An electron in a spherical cavity with a metal wall: local-energy bounds

In effective atomic units, H = −½∇² − 2.5/(25 − r²) acts in the 3D continuum region r < 5, with ψ = 0 at r = 5. The potential is the attraction to the electron's image in the grounded wall. Bound E, the second level with ℓ = 0, from both sides. Levels are counted within that sector.

Bounds are rounded outwards (lower ones down, upper ones up). Gaps come from the printed numbers.

Put r = 5x and write the radial function as f(x). On 0 < x < 1,
  Hf = [−(x − x³)f″ − (2 − 2x²)f′ − 5x f]/(50x − 50x³).
The boundary condition is f(1) = 0. Any such f with one simple node and a bounded local energy e = Hf/f is the second eigenfunction of H − e, with eigenvalue 0, so E lies between the extremes of e. The node is put at x = 9/17. For e to stay finite, f needs f′(0) = 0, f″(1) = ½f′(1) and f″(9/17) = −(34/9)f′(9/17).

The simplest choice is f = 107163 − 877230x² + 1043580x³ − 129013x⁴ − 144500x⁵ = (1 − x)(9 − 17x)(11907 + 34398x − 20589x² − 8500x³). Then e = (105057 + 130267x + 42500x²)/(119070 + 463050x + 138090x² − 290890x³ − 85000x⁴), which is least near x = 0.51 and greatest at x = 0, so 0.526 ≤ E ≤ 0.883.

Degree 8 allows:
  f = (1 − x)(9 − 17x)(729 + 2106x + 444x² − 2342x³ − 2070x⁴ + 3054x⁵ − 833x⁶) = 6561 − 38367x² + 3180x³ + 49810x⁴ + 41492x⁵ − 122091x⁶ + 73576x⁷ − 14161x⁸,
  f′ = −76734x + 9540x² + 199240x³ + 207460x⁴ − 732546x⁵ + 515032x⁶ − 113288x⁷,
  f″ = −76734 + 19080x + 597720x² + 829840x³ − 3662730x⁴ + 3090192x⁵ − 793016x⁶,
  (50x − 50x³)·Hf = 197397x − 38160x² − 1034567x³ − 1222500x⁴ + 5874972x⁵ − 3082956x⁶ − 3497775x⁷ + 3752376x⁸ − 948787x⁹,
  e = (21933 + 81055x + 95471x² − 110391x³ − 79559x⁴ + 55811x⁵)/(36450 + 141750x + 127500x² − 94900x³ − 220600x⁴ + 49200x⁵ + 111050x⁶ − 41650x⁷).
Expand both polynomials in x^j(1 − x)^(7 − j):
j | numerator | denominator | ratio
0 | 21933 | 36450 | 0.6017
1 | 234586 | 396900 | 0.5910
2 | 1042394 | 1743450 | 0.5979
3 | 2350444 | 3944600 | 0.5959
4 | 2822342 | 4785550 | 0.5898
5 | 1785916 | 2984700 | 0.5984
6 | 548597 | 911200 | 0.6021
7 | 64320 | 108800 | 0.5912
The denominators are positive, so f has no other zero and e is a weighted mean of the ratios. Rows 4 and 6, rounded outwards, prove 0.5897 ≤ E ≤ 0.6021.

The next level in the sector is Δ ≈ 0.968 higher. Polynomials that share a numerical solution's node, near x = 0.5292, are fitted to flatten e about its energy. Checked exactly, they give:
degree | lower | upper | gap/Δ | seconds
7 | 0.586 | 0.604 | 0.019 | 0.01
9 | 0.59564 | 0.59624 | 6.2e-4 | 0.02
11 | 0.5959530 | 0.5959624 | 9.7e-6 | 0.03
13 | 0.59595785 | 0.59595798 | 1.3e-7 | 0.04

At E ≈ 0.5960 the eigenfunction's series begins 1 − 5.8x² + 9.84x⁴, and f/6561 begins 1 − 5.85x² + 0.485x³ + 7.59x⁴ + 6.32x⁵. The printed f of degree 8 has ⟨r⟩ ≈ 2.479, against 2.480 for the eigenfunction (both uncertified). Its bounds are 0.013 Δ apart, while its mean energy is only 4.5e-7 Δ below E (from unrounded values). With the node held at 9/17, the fit of degree 13 gives only 0.5950 ≤ E ≤ 0.5971, a gap of 0.0022 Δ.

Local-energy bounds on the lowest level at four values of ℓ:
ℓ | lower | upper
0 | 0.03459 | 0.03460
1 | 0.21220 | 0.21221
2 | 0.44772 | 0.44773
3 | 0.73735 | 0.73736
So E lies above the lowest levels of ℓ = 0, 1 and 2, and below every level of ℓ = 3.